Ring puckering of 1,3-benzodithiole

Let x measure the puckering of the five-membered ring in 1,3-benzodithiole (SMILES c1ccc2c(c1)SCS2), as mass-weighted distance from planarity along a relaxed path, in units of 2.4 √u Å. In cm⁻¹, on the whole line,

H = −2.93 d²/dx² + V, V = −1385.5x² + 602.2x⁴.

V was fitted to MP2/def2-TZVP energies for |x| ≤ 1.2 (rms error 6 cm⁻¹); the rounded numbers define H. Bound the lowest even and odd levels, E₀ and E₁, and their difference δ. All claims are about this model, not about experiment.

Bounds, including derived ones and any figure marked "at most", are rounded outwards (lower ones down, upper ones up). Ratios and the percentage come from the printed numbers.

V has minima of −796.92 at x = ±1.073, with harmonic quantum 180.2. A tangent to V as a function of x² is an oscillator that lies under it:

V ≈ −797.52 + 0.52352x² + 602.2(x² − 1.1508)².

Dropping the last term gives E₀ ≥ −796.3, from −797.52 + √(2.93·0.52352). That falls short of the best upper bound below by 99% of the zero-point energy, 88.79. The tangent at x² = 1.1545 gives E₁ ≥ −791.2, from −802.65 + 3√(2.93·4.9798).

Bazley and Fox keep part of what was dropped: R² ≥ RPR for any projector P. For that take

V = −2408.8 + 1023.3x² + 602.2(x² − 2)².

Its oscillator has states |n⟩ at −2408.8 + 54.7565(2n + 1), and R = x² − 2 has ⟨n|R|n⟩ = 0.02675(2n + 1) − 2 and ⟨n + 2|R|n⟩ = 0.02675√((n + 1)(n + 2)). The rest of V is 602.2R². With P on the first N states of a given parity, only finitely many levels move. For N = 1, R|0⟩ = −1.973|0⟩ + 0.03784|2⟩, so the even block is

[−9.3, −45.0; −45.0, −2134.2],

with lowest eigenvalue at least −2136; the first unmoved even level is −1916. The smaller of the two bounds E₀, and is still below the tangent bound. Upper ends in the table are Ritz values in the same N + 1 states.

The width, and δ, are taken from the bounds on E₀ and E₁ before rounding.

N | E₀ | width of E₀ | δ | time
1 | [−2136, −108] | 2000 | ≤ 2000 | 10 ms
5 | [−1267, −597] | 670 | ≤ 640 | 10 ms
10 | [−708.65, −708.08] | 0.56 | ≤ 0.54 | 20 ms
15 | [−708.127127, −708.127072] | 5.4×10⁻⁵ | ≤ 5.0×10⁻⁵ | 20 ms
20 | [−708.1270798, −708.1270797] | 1.6×10⁻⁹ | [1.309×10⁻⁷, 1.341×10⁻⁷] | 30 ms
25 | [−708.1270798, −708.1270797] | 1.2×10⁻¹² | [1.32392×10⁻⁷, 1.32394×10⁻⁷] | 40 ms

The two brackets separate at N = 20. At N = 10 the lower bound on E₀ is off by at most 0.53 and the upper one by at most 0.048. The last row also gives E₂ in [−536.18844, −536.18843] and E₃ in [−536.18841, −536.18840]. Since E₀ < V(0) = 0, the ground state of 1,3-benzodithiole dips at planarity; the higher eigenvalues of the last row's matrices show that exactly 10 levels lie below the barrier. The splitting is 3.9690 to 3.9691 kHz. The semiclassical estimate 180.2·exp(−19.896)/√(eπ) = 1.41×10⁻⁷, with the barrier integral at the harmonic level, is 1.07 times δ.

With the same V and other masses, and R chosen afresh for each:

change | kinetic coefficient | N | E₀ | δ | lower end/1.32392×10⁻⁷
D for H throughout | 2.26 | 30 | [−718.792, −718.791] | [4.7450×10⁻⁹, 4.7451×10⁻⁹] | 0.0358
T for H throughout | 1.87 | 30 | [−725.766, −725.765] | [3.1524×10⁻¹⁰, 3.1526×10⁻¹⁰] | 0.00238

Gaps and ratios use the printed bounds unless stated. Intermediate decimals and uncertified values are each rounded from full precision. The final bounds are the row N = 25, and the worked block is the row N = 1.